Three-index conditions on a few orbitals: the butadiynyl radical (HCCCC), (7e, 6o)

The model geometry is planar Cs, with these bond lengths in Å: C1–C2 1.23; C2–C3 1.34; C3–C4 1.28; C1–H 1.07. Angles: C2–C1–H 180°, C1–C2–C3 180°, C4–C3–C2 168°. H is the Coulomb Hamiltonian of 7 electrons in the 6 natural orbitals of a ²A′ CASSCF/def2-SVP solution, with 9 inner orbitals (9 a′) kept full. This finite model is defined by its integrals in double precision, and its lower bounds say nothing about the continuum.

Orbitals (Cs labels; main atomic weights):
1 (a′): on C4; C4 2s 58%, C4 2p 38%
2 (a″): π(C–C); C3 2p 37%, C2 2p 33%, C1 2p 16%
3 (a″): π(C1–C2, C3–C4); C1 2p 37%, C4 2p 26%, C3 2p 21%
4 (a′): in-plane π(C3–C4); C3 2p 49%, C4 2p 35%
5 (a″): π*(C1–C2, C3–C4); C4 2p 42%, C1 2p 28%, C2 2p 16%
6 (a″): π*(C–C); C2 2p 35%, C3 2p 28%, C1 2p 19%

The determinant Φ with occupations |222100⟩ and unpaired spins up lies at −151.6930 hartree. E is H's lowest doublet eigenvalue, in millihartree (mEh) from there, and −E will be called the correlation energy. On which orbitals must T1 and T2′ be imposed to mend the DQG lower bound?

Energy bounds are rounded outwards (lower ones down, upper ones up). The gaps and percentages that follow come from the printed numbers.

⟨H⟩ is linear in the one- and two-electron density matrices (the moments), so its minimum under conditions that every state obeys is a lower bound, here certified in interval arithmetic. The minimizing moments are called the optimum. With annihilators a, occupations n = a†a and their total N, ⟨B†B⟩ ≥ 0 for any linear combination B of monomials aa (D), a†a† (Q) or a†a (G). For aaa (T1) or a†aa (T2), the three-electron terms cancel in ⟨B†B + BB†⟩ ≥ 0. T2′ is ⟨B†B + CC†⟩ ≥ 0, where C is of type a†aa and B adds single annihilators to it. With S_z = S = 1/2, the sum rules are ⟨X(N↑ − 4)⟩ = ⟨X(N↓ − 3)⟩ = ⟨XS₊⟩ = 0 for X = 1 or a†a.

Full CI (102 ²A′ functions) gives a state Ψ with the leading weights |222100⟩ 0.930, |220120⟩ 0.026, |211111⟩ 0.025, |202120⟩ 0.0056, |202102⟩ 0.0039, |220102⟩ 0.0036 and occupations 1.992, 1.953, 1.913, 1.001, 0.096, 0.045. Ψ proves E ≤ −54.3046 and is numerically exact, so a lower bound's gap to that is its own slack. DQG gives E ≥ −57.79 in 0.2 s, a gap of 3.4854 mEh, or 6.4% of the correlation energy.

Restricted to k orbitals, T1 and T2′ are matrices with one row for each operator, or C(2k,3) + 2k C(2k,2) + 2k rows. The DQG optimum, with (uncertified) occupations 1.983, 1.947, 1.888, 1.031, 0.102, 0.049, violates them by over 10⁻⁵ on 4 of the 15 pairs, 16 of the 20 triples and 15 of the 15 quadruples of orbitals. An eigenvalue is the least value of a condition's mean square over B with coefficients of norm 1. Each line below adds the conditions on one of the most violated sets to DQG, or on all sets of a size at once, as separate matrices.
orbitals | rows | lowest eigenvalue | E ≥ | DQG gap closed
{3,5} | 32 | −0.0048 | −57.72 | 2.0%
{2,6} | 32 | −0.0048 | −57.61 | 5.2%
{2,3,6} | 116 | −0.0063 | −57.26 | 15%
{2,3,5} | 116 | −0.0059 | −57.55 | 6.9%
{3,5,6} | 116 | −0.0058 | −57.15 | 18%
{2,3,5,6} | 288 | −0.011 | −55.292 | 72%
{1,3,4,5} | 288 | −0.0070 | −57.55 | 6.9%
{1,2,3,6} | 288 | −0.0066 | −57.02 | 22%
{2,3,4,5} | 288 | −0.0065 | −57.49 | 8.6%
all pairs | 480 | – | −57.51 | 8.0%
all triples | 2320 | – | −56.53 | 36%
all quadruples | 4320 | – | −55.208 | 74%

Now grow the best of those quadruples, 2 [π(C–C)], 3 [π(C1–C2, C3–C4)], 5 [π*(C1–C2, C3–C4)] and 6 [π*(C–C)], by adding each time the orbital that exposes the lowest eigenvalue. The DQG optimum violates T1 on the set. Take B₁ = a₆↑a₅↓a₂↓ and B₂ = a₆↓a₅↓a₂↑ (braces are anticommutators).
rounded mean of | Ψ | DQG
{B₁†, B₁} = n₂↓n₅↓n₆↑ + (1−n₂↓)(1−n₅↓)(1−n₆↑) = 1 − n₂↓ − n₅↓ − n₆↑ + n₂↓n₅↓ + n₂↓n₆↑ + n₅↓n₆↑ | 0.0087 | 0.0057
{B₂†, B₂} = n₂↑n₅↓n₆↓ + (1−n₂↑)(1−n₅↓)(1−n₆↓) | 0.0018 | −0.0009
{B₁†, B₂} = [n₅↓ + (1−n₅↓)]a†₂↓a†₆↑a₆↓a₂↑ = a†₂↓a†₆↑a₆↓a₂↑ | 0.0034 | 0.0042
The last column's −0.0009 for B₂ is already impossible, and the cross term makes it worse. For B = B₁ − 2B₂, ⟨B†B + BB†⟩ = 0.0057 − 4×0.0009 − 4×0.0042 = −0.0147, against 0.0023 in Ψ.
The DQG optimum violates T2′ on the set. For B = a†₆↑a₆↓a₅↓, {B†, B} = n₅↓(1−n₆↑)n₆↓ + (1−n₅↓)n₆↑(1−n₆↓) = n₆↑ − n₅↓n₆↑ + n₅↓n₆↓ − n₆↑n₆↓ has the mean 0.002 in Ψ, but −0.003 in that optimum. With 288 rows on {2,3,5,6} (0.6 s), E ≥ −55.292: 72% of the DQG gap is closed.

Adding orbital 1 or 4 would expose an eigenvalue of −0.0045 or −0.0021, so 1 [on C4] is next. The previous optimum violates T1 on the enlarged set. Take B₁ = a₅↓a₂↓a₁↑, B₂ = a₅↓a₃↓a₁↑, B₃ = a₆↓a₂↓a₁↑ and B₄ = a₆↓a₃↓a₁↑.
rounded mean of | Ψ | optimum
{B₁†, B₁} = n₁↑n₂↓n₅↓ + (1−n₁↑)(1−n₂↓)(1−n₅↓) = 1 − n₁↑ − n₂↓ − n₅↓ + n₁↑n₂↓ + n₁↑n₅↓ + n₂↓n₅↓ | 0.0298 | 0.0300
{B₂†, B₂} = n₁↑n₃↓n₅↓ + (1−n₁↑)(1−n₃↓)(1−n₅↓) | 0.0138 | 0.0133
{B₃†, B₃} = n₁↑n₂↓n₆↓ + (1−n₁↑)(1−n₂↓)(1−n₆↓) | 0.0119 | 0.0123
{B₄†, B₄} = n₁↑n₃↓n₆↓ + (1−n₁↑)(1−n₃↓)(1−n₆↓) | 0.0079 | 0.0080
{B₁†, B₂} = [n₁↑n₅↓ − (1−n₁↑)(1−n₅↓)]a†₂↓a₃↓ = −(1 − n₁↑ − n₅↓)a†₂↓a₃↓ | 0.0014 | 0.0027
{B₁†, B₃} = [n₁↑n₂↓ − (1−n₁↑)(1−n₂↓)]a†₅↓a₆↓ = −(1 − n₁↑ − n₂↓)a†₅↓a₆↓ | 0.0019 | 0.0033
{B₁†, B₄} = [n₁↑ + (1−n₁↑)]a†₂↓a†₅↓a₆↓a₃↓ = a†₂↓a†₅↓a₆↓a₃↓ | −0.0139 | −0.0137
{B₂†, B₃} = [n₁↑ + (1−n₁↑)]a†₃↓a†₅↓a₆↓a₂↓ = a†₃↓a†₅↓a₆↓a₂↓ | −0.0120 | −0.0121
{B₂†, B₄} = [n₁↑n₃↓ − (1−n₁↑)(1−n₃↓)]a†₅↓a₆↓ = −(1 − n₁↑ − n₃↓)a†₅↓a₆↓ | 0.0000 | 0.0013
{B₃†, B₄} = [n₁↑n₆↓ − (1−n₁↑)(1−n₆↓)]a†₂↓a₃↓ = −(1 − n₁↑ − n₆↓)a†₂↓a₃↓ | −0.0015 | −0.0005
For B = B₁ − 2B₂ − 2B₃ + 2B₄, the last column gives ⟨B†B + BB†⟩ = 0.0300 + 4×0.0133 + 4×0.0123 + 4×0.0080 − 4×0.0027 − 4×0.0033 − 4×0.0137 − 8×0.0121 − 8×0.0013 + 8×0.0005 = −0.0176, against 0.0114 in Ψ.
The previous optimum violates T2′ on the enlarged set. Take B₁ = a†₆↑a₆↓a₂↓, B₂ = a†₆↑a₅↓a₃↓, B₃ = a†₁↑a₅↓a₁↓ and B₄ = a†₁↑a₃↓a₁↓, with {B₁†, B₃} = {B₁†, B₄} = 0.
rounded mean of | Ψ | optimum
{B₁†, B₁} = n₂↓(1−n₆↑)n₆↓ + (1−n₂↓)n₆↑(1−n₆↓) = n₆↑ − n₂↓n₆↑ + n₂↓n₆↓ − n₆↑n₆↓ | 0.01702 | 0.01673
{B₂†, B₂} = n₃↓n₅↓(1−n₆↑) + (1−n₃↓)(1−n₅↓)n₆↑ | 0.01134 | 0.01069
{B₃†, B₃} = (1−n₁↑)n₁↓n₅↓ + n₁↑(1−n₁↓)(1−n₅↓) | 0.00068 | 0.00279
{B₄†, B₄} = (1−n₁↑)n₁↓n₃↓ + n₁↑(1−n₁↓)(1−n₃↓) | 0.00017 | 0.00103
{B₁†, B₂} = [(1−n₆↑) + n₆↑]a†₂↓a†₆↓a₅↓a₃↓ = a†₂↓a†₆↓a₅↓a₃↓ | −0.01197 | −0.01206
{B₂†, B₃} = [n₅↓ + (1−n₅↓)]a†₁↑a†₃↓a₆↑a₁↓ = a†₁↑a†₃↓a₆↑a₁↓ | 0.00000 | 0.00103
{B₂†, B₄} = −[n₃↓ + (1−n₃↓)]a†₁↑a†₅↓a₆↑a₁↓ = −a†₁↑a†₅↓a₆↑a₁↓ | 0.00007 | 0.00111
{B₃†, B₄} = [(1−n₁↑)n₁↓ − n₁↑(1−n₁↓)]a†₅↓a₃↓ = −(n₁↑ − n₁↓)a†₅↓a₃↓ | −0.00002 | −0.00140
For B = B₁ + 2B₂ − 2B₃ − 3B₄, the last column gives ⟨B†B + BB†⟩ = 0.01673 + 4×0.01069 + 4×0.00279 + 9×0.00103 − 4×0.01206 − 8×0.00103 − 12×0.00111 − 12×0.00140 = −0.00668, against 0.01767 in Ψ. With 580 rows on {1,2,3,5,6} (1 s), E ≥ −54.524: 94% of the DQG gap is closed.

Orbital 4 [in-plane π(C3–C4)] comes last. The previous optimum violates T1 on the enlarged set. Take B₁ = a₅↓a₃↓a₂↓, B₂ = a₄↓a₂↓a₁↓, B₃ = a₆↓a₃↓a₂↓ and B₄ = a₄↓a₃↓a₁↓.
rounded mean of | Ψ | optimum
{B₁†, B₁} = n₂↓n₃↓n₅↓ + (1−n₂↓)(1−n₃↓)(1−n₅↓) = 1 − n₂↓ − n₃↓ − n₅↓ + n₂↓n₃↓ + n₂↓n₅↓ + n₃↓n₅↓ | 0.002658 | 0.002471
{B₂†, B₂} = n₁↓n₂↓n₄↓ + (1−n₁↓)(1−n₂↓)(1−n₄↓) | 0.000119 | 0.002125
{B₃†, B₃} = n₂↓n₃↓n₆↓ + (1−n₂↓)(1−n₃↓)(1−n₆↓) | 0.001035 | 0.000974
{B₄†, B₄} = n₁↓n₃↓n₄↓ + (1−n₁↓)(1−n₃↓)(1−n₄↓) | 0.000159 | 0.000374
{B₁†, B₂} = −[n₂↓ + (1−n₂↓)]a†₃↓a†₅↓a₄↓a₁↓ = −a†₃↓a†₅↓a₄↓a₁↓ | 0.000443 | 0.000251
{B₁†, B₃} = [n₂↓n₃↓ − (1−n₂↓)(1−n₃↓)]a†₅↓a₆↓ = −(1 − n₂↓ − n₃↓)a†₅↓a₆↓ | −0.001646 | −0.001543
{B₁†, B₄} = [n₃↓ + (1−n₃↓)]a†₂↓a†₅↓a₄↓a₁↓ = a†₂↓a†₅↓a₄↓a₁↓ | 0.000314 | 0.000249
{B₂†, B₃} = −[n₂↓ + (1−n₂↓)]a†₁↓a†₄↓a₆↓a₃↓ = −a†₁↓a†₄↓a₆↓a₃↓ | −0.000283 | −0.000359
{B₂†, B₄} = [n₁↓n₄↓ − (1−n₁↓)(1−n₄↓)]a†₂↓a₃↓ = −(1 − n₁↓ − n₄↓)a†₂↓a₃↓ | 0.000108 | 0.000789
{B₃†, B₄} = [n₃↓ + (1−n₃↓)]a†₂↓a†₆↓a₄↓a₁↓ = a†₂↓a†₆↓a₄↓a₁↓ | −0.000202 | −0.000146
For B = 2B₁ + B₂ + 3B₃ − 2B₄, the last column gives ⟨B†B + BB†⟩ = 4×0.002471 + 0.002125 + 9×0.000974 + 4×0.000374 + 4×0.000251 − 12×0.001543 − 8×0.000249 − 6×0.000359 − 4×0.000789 + 12×0.000146 = −0.000791, against 0.000504 in Ψ.
The previous optimum violates T2′ on the enlarged set. For B = a†₁↑a₄↓a₁↓, {B†, B} = (1−n₁↑)n₁↓n₄↓ + n₁↑(1−n₁↓)(1−n₄↓) = n₁↑ − n₁↑n₁↓ − n₁↑n₄↓ + n₁↓n₄↓ has the mean 0.00012 in Ψ, but −0.00009 in that optimum. With 1,024 rows on {1,2,3,4,5,6} (2.8 s), E ≥ −54.3179: 99.6% of the DQG gap is closed, and 0.0133 mEh (0.024% of the correlation energy) is left.

Leaving one orbital out loses part of the full gain, from DQG to T1 and T2′ on all orbitals:
orbital | occupation in Ψ | E ≥ | share of the full gain lost
1 [on C4] | 1.992 | −55.028 | 20%
2 [π(C–C)] | 1.953 | −56.69 | 68%
3 [π(C1–C2, C3–C4)] | 1.913 | −56.62 | 66%
4 [in-plane π(C3–C4)] | 1.001 | −54.524 | 5.9%
5 [π*(C1–C2, C3–C4)] | 0.096 | −56.61 | 66%
6 [π*(C–C)] | 0.045 | −56.93 | 75%

So 4 of the 6 orbitals, with 28% of the rows, bring 72% of what all 6 gain.